Gap of an XYZ ferromagnet at its factorizing field on the Lieb lattice

Spins ½ sit on the Lieb lattice (each corner site has 4 neighbours; each edge site has 2 neighbours). H sums a term h over the bonds: P + (2/3)Q, where P projects on 3|↑↑⟩ − 4|↓↓⟩ and Q on the singlet. Bound the least nonzero level Δ in the limit of large tori.

All bounds are rounded outwards (lower ones down, upper ones up). The percentage width comes from the printed bounds.

In Pauli matrices, h = 5/12 − (61/150)XX′ + (11/150)YY′ + (1/12)ZZ′ − (7/100)(Z + Z′). The two uniform products of |↑⟩ ± (√3/2)|↓⟩ have zero energy, and overlap by 1/7 per site.

Upper bounds. Call one ground state's spin 0 and the orthogonal spin 1. Then h gives 01 the energy 61/75 and 11 the energy 1/25, with amplitude 11/75 for 01 ↔ 10 and −2√3/25 for 01 ↔ 11. Waves of a few flips become orthogonal to both ground states on large tori. One flip spread evenly over all sites costs 8/3 × 24/25 = 64/25. The normalized uniform waves of one flip on corner sites, one flip on edge sites and two on bonds have the matrix [[244/75,22√2/75,−4√3/25], [22√2/75,122/75,−2√6/25], [−4√3/25,−2√6/25,247/75]], whose lowest level gives Δ ≤ 1.518. The best one-flip Bloch wave found gives Δ ≤ 1.527. Bloch waves of all configurations within 1, 2 moves of one flip (7, 23 per cell, 0.02 s) give 1.518, 1.517, and 99.3% of the best one's weight is on single flips. Allowing up to 5 moves gains nothing in the first 4 digits.

Lower bounds come from H² ≥ γH. In H², products of disjoint bonds are ≥ 0, and adjacent ones obey {h,h′} ≥ −c(h + h′), with c set by the worse parity sector of three spins:
on ↓↑↑, ↑↓↑, ↑↑↓, ↓↓↓: h + h′ = [[52,−25,0,−36], [−25,50,−25,0], [0,−25,52,−36], [−36,0,−36,96]]/75, {h,h′} = [[1350,−1300,1921,−2628], [−1300,1250,−1300,1800], [1921,−1300,1350,−2628], [−2628,1800,−2628,4608]]/5625, c = 0.1464 ≤ 0.147
Also (2/3)h ≤ h² ≤ h. So each bond is left with γ = 2/3 − 4 × 0.147, and Δ ≥ 59/750.

Knabe's argument squares the star of bonds at each site, which counts each adjacent pair once and each h² twice. The star of 4 at corner sites has gap ≥ 0.766 (a root of 5625x⁴ − 45300x³ + 125113x² − 137602x + 50424) and the star of 2 at edge sites has gap ≥ 0.684 (a root of 75x² − 177x + 86). Then each bond is left with γ = 0.766 + 0.684 − 1, and Δ ≥ 9/20.
The octagons of bonds have gap ≥ 1.216. Square each instead, with weight 1/2 so that no product is overcounted, correct the count of h², and pay c for the adjacent pairs left over. Then each bond is left with γ = 1 × 1.216 − 2 × 0.147, and Δ ≥ 0.922.

A semidefinite program instead splits H² − γH, sharing out its nearby products and each P and Q among clusters so that every cluster's operator is ≥ 0:
clusters added | shapes so far | unknown weights | Δ ≥ | seconds
three connected sites | 2 | 4 | 0.254 | 0.01
a site with its neighbours and all their mutual bonds | 3 | 7 | 0.643 | 0.03
loops of 8 sites | 4 | 15 | 1.33 | 0.4
all connected sets of 4 | 6 | 27 | 1.33 | 0.4
all connected sets of 5 | 11 | 69 | 1.479 | 0.5
Without the products of disjoint bonds, the last row would give 0.649.

So 1.479 ≤ Δ ≤ 1.517, a width of 2.5% of the upper bound.